How low can the lattice energy of rigid-ion ThSiO₄ be, over all crystal structures?

Ions are modelled as classical hard spheres with central point charges: Th⁴⁺ of radius 1.05 Å, Si⁴⁺ of radius 0.35 Å and O²⁻ of radius 1.4 Å. Two ions that don't overlap have the energy Z_i Z_j/r, with r in Å, so the unit is e²/(4πε₀ Å), about 14.4 eV. The radii only define a model, which needn't reproduce a real compound. Bound E₀, the infimum of the Ewald energy per formula unit over all periodic arrangements with the composition ThSiO₄, at any density and with any cell.

Bounds are rounded outwards (lower ones down, upper ones up), and the separate crystals' energies up. Gaps come from the printed bounds, as does the final percentage saved, which is rounded up.

Onsager spreads each charge over its ion's surface. By Newton's theorem no pair energy changes, and the total with the self-energies Z²/(2R) is a nonnegative field energy. So E₀ ≥ −(16/1.05 + 16/0.35 + 16/1.4)/2 ≈ −(15.2381 + 45.7143 + 11.4286)/2 ≥ −36.2. Shells of like sign may overlap, since that only lowers their repulsion. So the cations' shells can grow by δ if the anions' shrink by δ. The best δ solves 16/(1.05 + δ)² + 16/(0.35 + δ)² = 16/(1.4 − δ)², and δ = 0.59 gives E₀ ≥ −(16/1.64 + 16/0.94 + 16/0.81)/2 ≈ −(9.7561 + 17.0213 + 19.7531)/2 ≥ −23.27.

The contact distances are Th–Th 2.1, Th–Si 1.4, Th–O 2.45, Si–Si 0.7, Si–O 1.75, O–O 2.8, and the radius ratios are 0.75 and 0.25. Each structure type (or its antitype) below has its free parameters tuned within a range and is shrunk until ions touch. Only the nearest shells are listed.
type | O around Th | O around Si | touching, to 0.5% | volume (Å³) | E, at most
zircon (c/a = 0.83) | 4 at 2.45, 4 at 2.53 | 4 at 1.75, 4 at 3.55 | Th–O, Si–O, O–O | 90.8 | −18.082
TlAlF₄ (c/a = 1.71) | 8 at 3.13, 8 at 3.92 | 6 at 1.98, 16 at 4.43 | O–O | 106 | −15.962
The first is I4₁/amd (origin choice 1) with a = 7.594 and c/a = 0.829, Th at (0, 0, 0), Si at (0, 0, 1/2), O at (0, 0.185, 0.334). Separate crystals, ThO₂ (fluorite type, −8.226) + SiO₂ (ideal cristobalite type, −10.179), give −18.405, which is lower.
The zircon type lies 5.188 above the better smearing bound. No shells overlap in it, so all of that is field energy.

More generally, replace each pair energy by a smooth h_ij(r) that is no larger beyond contact. If the matrix of Fourier transforms ĥ_ij(k) is positive semidefinite, the sum of h over all pairs and self-pairs is a sum of squares over k, so E₀ ≥ −[h_ThTh(0) + h_SiSi(0) + 4h_OO(0)]/2. A semidefinite program takes h_ij as a Gaussian-smoothed pair energy plus a polynomial in r² times a Gaussian, and interval arithmetic verifies it. Its dual is the relaxed optimum, a set of neighbour shells (uncertified, and counted only above 0.02 neighbours) that no crystal need have. Gaps are relative to the best lattice energy found.
method | O touching Th | O touching Si | h_ThTh(0), h_SiSi(0), h_OO(0) | lower bound | gap | seconds (per Gaussian width)
ionic radii | – | – | 15.238, 45.714, 2.857 | −36.2 | 97% | –
shifted radii | – | – | 9.756, 17.021, 4.938 | −23.27 | 26% | –
degree 3 | 7.26 | 7.18 | 8.244, 12.432, 4.870 | −20.08 | 9.1% | 1.2
degree 7 | 5.7 | 6.65 | 7.873, 11.997, 4.732 | −19.399 | 5.4% | 1.7
degree 15 | 5.88 | 6.49 | 7.852, 11.973, 4.720 | −19.353 | 5.2% | 3.9
degree 23 | 5.88 | 6.49 | 7.8507, 11.9721, 4.7197 | −19.351 | 5.1% | 7.5
So −19.351 ≤ E₀ ≤ −18.405.

nearest shells | relaxed optimum | zircon type
Th around Th | 7.17 at 4.41, 10.9 at 7.77 | 4 at 4.11, 4 at 6.06
Si around Th | 3.87 at 3.73, 10 at 5.88 | 2 at 3.15, 4 at 4.11
O around Th | 5.88 at 2.45, 13.6 at 4.25 | 4 at 2.45, 4 at 2.53
Si around Si | 8.35 at 3.08, 3.21 at 3.71 | 4 at 4.11, 4 at 6.06
O around Si | 6.49 at 1.75, 23.3 at 3.53 | 4 at 1.75, 4 at 3.55
O around O | 12.3 at 2.80, 12.9 at 4.32 | 2 at 2.81, 2 at 2.88
Without the hard cores between like charges, the bound falls to −20.87, and the optimum has O–O pairs at 2.14.

So forming ThSiO₄ from the separate crystals above can save at most 5.2% of their lattice energy.